Is the CCSD density matrix that of any state? 1,2,3-triazine (C₃H₃N₃) with C2–H2 at 1.8 Å, (8e, 8o)

The model geometry is planar C2v, with these bond lengths in Å: C1–C2, C1–C3 1.39; C2–N1, C3–N3 1.33; N1–N2, N2–N3 1.29; C1–H1 1.08; C2–H2, C3–H3 1.08. Angles: C3–C1–C2 115°, N1–C2–C1 121°, H2–C2–C1 123°. From there C2–H2 is set to 1.8 Å, the pieces moving rigidly. H is the Coulomb Hamiltonian of 8 electrons in the 8 natural orbitals of a ¹A′ CASSCF/6-31G solution, with 17 inner orbitals (17 a′) kept full. This finite model is defined by its integrals in double precision, and its lower bounds say nothing about the continuum.

Orbitals (Cs labels; main atomic weights):
1 (a″): π(C–C, C–N, N–N); C3 2p 20%, C1 2p 20%, C2 2p 17%
2 (a″): π(C–N, N–N); N1 2p 39%, C3 2p 26%, N3 2p 15%
3 (a″): π(C1–C2, N2–N3); N2 2p 34%, C1 2p 26%, N3 2p 22%
4 (a′): σ(C2–H2); H2 1s 47%, C2 2p 38%
5 (a′): σ*(C2–H2); H2 1s 52%, C2 2p 31%
6 (a″): π*(C–C, N–N); N2 2p 37%, C1 2p 26%, N3 2p 20%
7 (a″): π*(C–N); C3 2p 30%, N1 2p 29%, C2 2p 24%
8 (a″): π*(C–C, C–N, N–N); C1 2p 24%, C3 2p 22%, C2 2p 18%

The determinant Φ with occupations |22220000⟩ lies at −278.3207 hartree. E is H's lowest singlet eigenvalue, in millihartree (mEh) from there, and −E will be called the correlation energy. Which positivity conditions do the CCSD moments break, and does that take the CCSD energy below E?

Energy bounds are rounded outwards (lower ones down, upper ones up), and the Hartree–Fock, MP2, CCSD and CCSD(T) energies towards E. The bounds' gaps, and the percentages that follow, come from the printed numbers.

⟨H⟩ is linear in the one- and two-electron density matrices (the moments), so its minimum under conditions that every state obeys is a lower bound, here certified in interval arithmetic. The minimizing moments are called the optimum. With annihilators a, occupations n = a†a and their total N, ⟨B†B⟩ ≥ 0 for any linear combination B of monomials aa (D), a†a† (Q) or a†a (G). For aaa (T1) or a†aa (T2), the three-electron terms cancel in ⟨B†B + BB†⟩ ≥ 0. The moments are spin-invariant, and obey the sum rules ⟨X(N − 8)⟩ = ⟨XS_z⟩ = 0 for X = 1 or a†a.

Full CI (924 ¹A′ functions) gives a state Ψ with the leading weights |22220000⟩ 0.801, |22202000⟩ 0.057, |21120110⟩ 0.032, |22020200⟩ 0.025, |20220020⟩ 0.021, |12120101⟩ 0.014. Ψ proves E ≤ −147.313 and is numerically exact, so a lower bound's gap to that is its own slack. MP2, CCSD (iterated from the CISD amplitudes) and CCSD(T) are floating-point values for the same H, on the restricted Hartree–Fock solution that Φ relaxes to. Its HOMO–LUMO gap is 0.54 hartree. In mEh from Φ, it lies at −0.275, MP2 at −84.254, CCSD at −146.218 and CCSD(T) at −147.537.

The CCSD moments are symmetrized matrix elements between its left (Λ) and right states. They obey the sum rules and give its energy, but since the two states differ, squares need not be positive. Like the optima, they are uncertified. In this selection, n with no arrow counts both spins, and S is an orbital's spin.
rounded mean of | Ψ | CCSD | DQG+T1+T2 | DQG
n₁ | 1.950 | 1.950 | 1.948 | 1.937
n₂ | 1.885 | 1.884 | 1.882 | 1.872
n₃ | 1.877 | 1.876 | 1.874 | 1.863
n₄ | 1.859 | 1.859 | 1.858 | 1.851
n₅ | 0.141 | 0.141 | 0.142 | 0.149
n₆ | 0.125 | 0.126 | 0.128 | 0.136
n₇ | 0.116 | 0.117 | 0.119 | 0.130
n₈ | 0.048 | 0.048 | 0.049 | 0.061
a†₅↑a†₅↓a₄↓a₄↑ | −0.248 | −0.248 | −0.247 | −0.252
a†₆↑a†₆↓a₃↓a₃↑ | −0.164 | −0.169 | −0.165 | −0.166
a†₇↑a†₇↓a₂↓a₂↑ | −0.152 | −0.158 | −0.153 | −0.155
S₃·S₇ | −0.024 | −0.024 | −0.025 | −0.031
S₂·S₆ | −0.024 | −0.024 | −0.025 | −0.029

An eigenvalue is the least value of a condition's mean square over B with coefficients of norm 1. For the CCSD moments:
condition | eigenvalue | its operator B
D | −0.0011 | 0.67 a₇↓a₆↑ − 0.67 a₇↑a₆↓ + 0.14 a₅↓a₅↑ − 0.14 a₇↓a₇↑ + 0.12 a₈↓a₇↑ + …
Q | −0.0012 | 0.69 a†₂↑a†₃↓ − 0.69 a†₂↓a†₃↑ + 0.12 a†₃↑a†₃↓ − 0.11 a†₄↑a†₄↓ − 0.10 a†₆↑a†₇↓ + …
G | −0.0013 | 0.37 a†₄↑a₅↑ + 0.37 a†₄↓a₅↓ + 0.33 a†₃↑a₆↑ + 0.33 a†₃↓a₆↓ − 0.32 a†₂↑a₇↑ + …
T1 | −0.00004 | 0.39 a₈↑a₃↑a₂↓ + 0.33 a₇↑a₂↓a₂↑ + 0.31 a₈↑a₂↓a₁↑ − 0.30 a₈↑a₂↑a₁↓ − 0.29 a₈↑a₃↓a₃↑ + …
T2 | −0.0019 | 0.55 n₅↑a₄↑ + 0.54 n₅↓a₄↑ − 0.37 a†₄↓a₅↓a₅↑ − 0.37 n₄↓a₄↑ + 0.12 n₇↑a₄↑ + …

CCSD violates D, for example on orbitals 2 [π(C–N, N–N)], 3 [π(C1–C2, N2–N3)], 6 [π*(C–C, N–N)] and 7 [π*(C–N)]. Take B₁ = a₃↑a₂↑ and B₂ = a₇↑a₆↑.
rounded mean of | Ψ | CCSD
B₁†B₁ = n₂↑n₃↑ | 0.88995 | 0.88581
B₂†B₂ = n₆↑n₇↑ | 0.00900 | 0.00564
B₁†B₂ = a†₂↑a†₃↑a₇↑a₆↑ | 0.07606 | 0.07218
In the last column the cross term's size exceeds the Cauchy–Schwarz limit √(0.88581×0.00564) = 0.07068. For B = B₁ − 11B₂, ⟨B†B⟩ = 0.88581 + 121×0.00564 − 22×0.07218 = −0.01971, against 0.30563 in Ψ.

CCSD violates Q, for example on orbitals 2 [π(C–N, N–N)], 3 [π(C1–C2, N2–N3)], 6 [π*(C–C, N–N)] and 7 [π*(C–N)]. Take B₁ = a†₆↑a†₇↑ and B₂ = a†₂↑a†₃↑.
rounded mean of | Ψ | CCSD
B₁†B₁ = (1−n₆↑)(1−n₇↑) = 1 − n₆↑ − n₇↑ + n₆↑n₇↑ | 0.88865 | 0.88457
B₂†B₂ = (1−n₂↑)(1−n₃↑) = 1 − n₂↑ − n₃↑ + n₂↑n₃↑ | 0.00896 | 0.00564
B₁†B₂ = a₇↑a₆↑a†₂↑a†₃↑ = a†₂↑a†₃↑a₇↑a₆↑ | 0.07606 | 0.07218
In the last column the cross term's size exceeds the Cauchy–Schwarz limit √(0.88457×0.00564) = 0.07063. For B = B₁ − 11B₂, ⟨B†B⟩ = 0.88457 + 121×0.00564 − 22×0.07218 = −0.02095, against 0.29949 in Ψ.

CCSD violates G, for example on orbitals 3 [π(C1–C2, N2–N3)], 4 [σ(C2–H2)], 5 [σ*(C2–H2)], 6 [π*(C–C, N–N)] and 7 [π*(C–N)]. Take B₁ = a†₅↑a₃↓, B₂ = a†₄↑a₇↓ and B₃ = a†₄↑a₆↓.
rounded mean of | Ψ | CCSD
B₁†B₁ = n₃↓(1−n₅↑) = n₃↓ − n₃↓n₅↑ | 0.873500 | 0.868580
B₂†B₂ = (1−n₄↑)n₇↓ = n₇↓ − n₄↑n₇↓ | 0.005098 | 0.000944
B₃†B₃ = (1−n₄↑)n₆↓ = n₆↓ − n₄↑n₆↓ | 0.005038 | 0.000584
B₁†B₂ = a†₃↓a₅↑a†₄↑a₇↓ = a†₃↓a†₄↑a₇↓a₅↑ | 0.021501 | 0.019241
B₁†B₃ = a†₃↓a₅↑a†₄↑a₆↓ = a†₃↓a†₄↑a₆↓a₅↑ | −0.015601 | −0.017097
B₂†B₃ = (1 − n₄↑)a†₇↓a₆↓ | −0.000754 | −0.000743
For B = B₁ + 109B₂ + 157B₃, the last column gives ⟨B†B⟩ = 0.868580 + 11881×0.000944 + 24649×0.000584 + 218×0.019241 − 314×0.017097 − 34226×0.000743 = −0.124578, against 159.606600 in Ψ.

The lower bounds L are:
conditions | L | gap over −E | seconds
DQ | −1179.157 | 700% | 0.4
DQG | −168.776 | 15% | 0.7
DQG+T1 | −154.286 | 4.7% | 1.1
DQG+T1+T2 | −148.447 | 0.77% | 7.5
Each comes with an identity ⟨H⟩ − L = a sum of squares, which holds for any moments that obey the sum rules. Split by condition, the certificates found give, in mEh:
certificate | moments | D | Q | G | T1 | T2 | rounding | ⟨H⟩ − L
DQ | Ψ | 491.497 | 540.346 | – | – | – | 0.001 | 1031.844
DQ | CCSD | 492.291 | 540.648 | – | – | – | 0.000 | 1032.939
DQG | Ψ | 3.203 | 3.267 | 14.993 | – | – | 0.000 | 21.463
DQG | CCSD | 2.782 | 2.940 | 16.836 | – | – | 0.000 | 22.558
DQG+T1 | Ψ | 0.459 | 0.195 | 3.017 | 3.301 | – | 0.001 | 6.973
DQG+T1 | CCSD | 0.250 | 0.079 | 3.899 | 3.840 | – | 0.000 | 8.068
DQG+T1+T2 | Ψ | 0.056 | 0.076 | 0.274 | 0.012 | 0.714 | 0.002 | 1.134
DQG+T1+T2 | CCSD | −0.075 | −0.072 | 0.537 | 0.026 | 1.812 | 0.001 | 2.229

CCSD is at least 1.095 mEh above E (about 0.74% of −E), although no state has its moments. CCSD(T) lies within the last pair of printed bounds, which do not say on which side of E it is. MP2 is at least 63.059 mEh above E (about 43% of −E).